Proving the ground-state spin of a seven-site cluster with 12 bonds as the repulsion varies

The seven sites have one orbital each, and the 12 bonds are 1–2–…–7, 1–6, 1–7, 2–4, 2–6, 2–7 and 4–6. The Hamiltonian is H = −t Σ hᵢⱼ + U Σ nᵢ↑nᵢ↓ + V Σ (nᵢ − 1)(nⱼ − 1), where hᵢⱼ = Σσ (c†ᵢσ cⱼσ + h.c.) hops along a bond. Here t = 1 and V = 1.5 on the bonds, so energies are in units of t.

E(S) is the finite model's lowest energy with eight electrons and total spin S. Which spin is lowest at each point of 1.5 ≤ U ≤ 8?

Lower bounds are rounded down, intervals where the spin is proved are rounded inwards, and those that contain a crossing outwards. Percentages come from the printed intervals.

The one-electron levels are −3.735, −1.238, −0.618, 1, 1.267, 1.618 and 1.706, so eight free electrons close a shell below a gap of 0.267. Values on a grid prove nothing in between, but each E is a minimum of functions linear in U, and so is concave. It therefore lies above the chord through any two lower bounds, between their points, and below the straight line ⟨H(U)⟩ of any one trial state, whose slope is that state's number of doubly occupied sites. The lower bounds below come from verified Cholesky factorizations (the numbers of multiplets are 490 for S = 0 and 588 for S = 1; 2.1 s in all), and the lines from the lowest state at each point, rounded upwards.

U | E(0) ≥ | line above E(0) | E(1) ≥ | line above E(1) | other spins ≥
1.5 | −8.1034 | −12.0449 + 2.6278U | −7.8958 | −11.3115 + 2.2772U | −5.6092
2.5 | −5.6759 | −10.8552 + 2.0718U | −5.7180 | −10.9016 + 2.0735U | −3.8400
3 | −4.6736 | −10.4934 + 1.94U | −4.7086 | −10.5998 + 1.9638U | −3.0090
3.5 | −3.7337 | −10.1104 + 1.822U | −3.7542 | −10.2437 + 1.8542U | −2.2386
4 | −2.8496 | −9.7155 + 1.7166U | −2.8537 | −9.8499 + 1.7491U | −1.4981
4.5 | −2.0152 | −9.3186 + 1.623U | −2.0038 | −9.4378 + 1.6521U | −0.7875
5 | −1.2247 | −8.9291 + 1.541U | −1.2000 | −9.0255 + 1.5652U | −0.1053
6 | 0.2466 | −8.2023 + 1.4082U | 0.2909 | −8.2509 + 1.4237U | 1.1851
7 | 1.6035 | −7.5722 + 1.3109U | 1.6601 | −7.5823 + 1.3204U | 2.3987
8 | 2.8771 | −7.0451 + 1.2403U | 2.9412 | −7.0256 + 1.2459U | 3.5592

The lines above E(0) from U = 7 and 8 meet at U ≈ 7.466, at a height of 2.2150. The nearest rival chord, under E(1), is at 2.2571 there and clears both ends too, so S = 0 on that whole interval. Between U = 1.5 and 2.5, the chord under E(1) minus the line −12.0449 + 2.6278U above E(0) goes from 0.2074 to −0.2426, which gives S = 0 from 1.5 up to 1.96. Between U = 3.5 and 4, the chord under E(0) minus the line −10.2437 + 1.8542U above E(1) goes from 0.0203 to −0.0227, which gives S = 1 from 3.5 up to 3.73. The points were chosen one at a time, each near the middle of a long stretch that was still open. Using every interval's chords and the lines from its two ends, they decide this much:

point added | proved | share of the range left open
1.5 and 8 | S = 0 on (1.5, 1.71) and (7.86, 8) | 95%
4 | S = 0 on (1.5, 1.83) and (7.7, 8); S = 1 on (3.99, 4.01) | 90%
6 | S = 0 on (1.5, 1.83), (5.74, 6.52) and (7.25, 8); S = 1 on (3.99, 4.01) | 71%
3 | S = 0 on (1.5, 1.91), (5.74, 6.52) and (7.25, 8); S = 1 on (2.9, 3.24) and (3.95, 4.01) | 64%
5 | S = 0 on (1.5, 1.91), (4.79, 6.52) and (7.25, 8); S = 1 on (2.9, 3.24) and (3.95, 4.03) | 49%
2.5 | S = 0 on (1.5, 1.96), (4.79, 6.52) and (7.25, 8); S = 1 on (2.39, 3.24) and (3.95, 4.03) | 40%
4.5 | S = 0 on (1.5, 1.96), (4.36, 6.52) and (7.25, 8); S = 1 on (2.39, 3.24) and (3.95, 4.04) | 34%
7 | S = 0 on (1.5, 1.96) and (4.36, 8); S = 1 on (2.39, 3.24) and (3.95, 4.04) | 22%
3.5 | S = 0 on (1.5, 1.96) and (4.36, 8); S = 1 on (2.39, 3.73) and (3.8, 4.04) | 13%

The singlet and the triplet cross somewhere in 1.96 ≤ U ≤ 2.39. The triplet and the singlet cross somewhere in 4.04 ≤ U ≤ 4.36. At U = 4 their lines' slopes are 1.7491 and 1.7166, so raising U favours the singlet.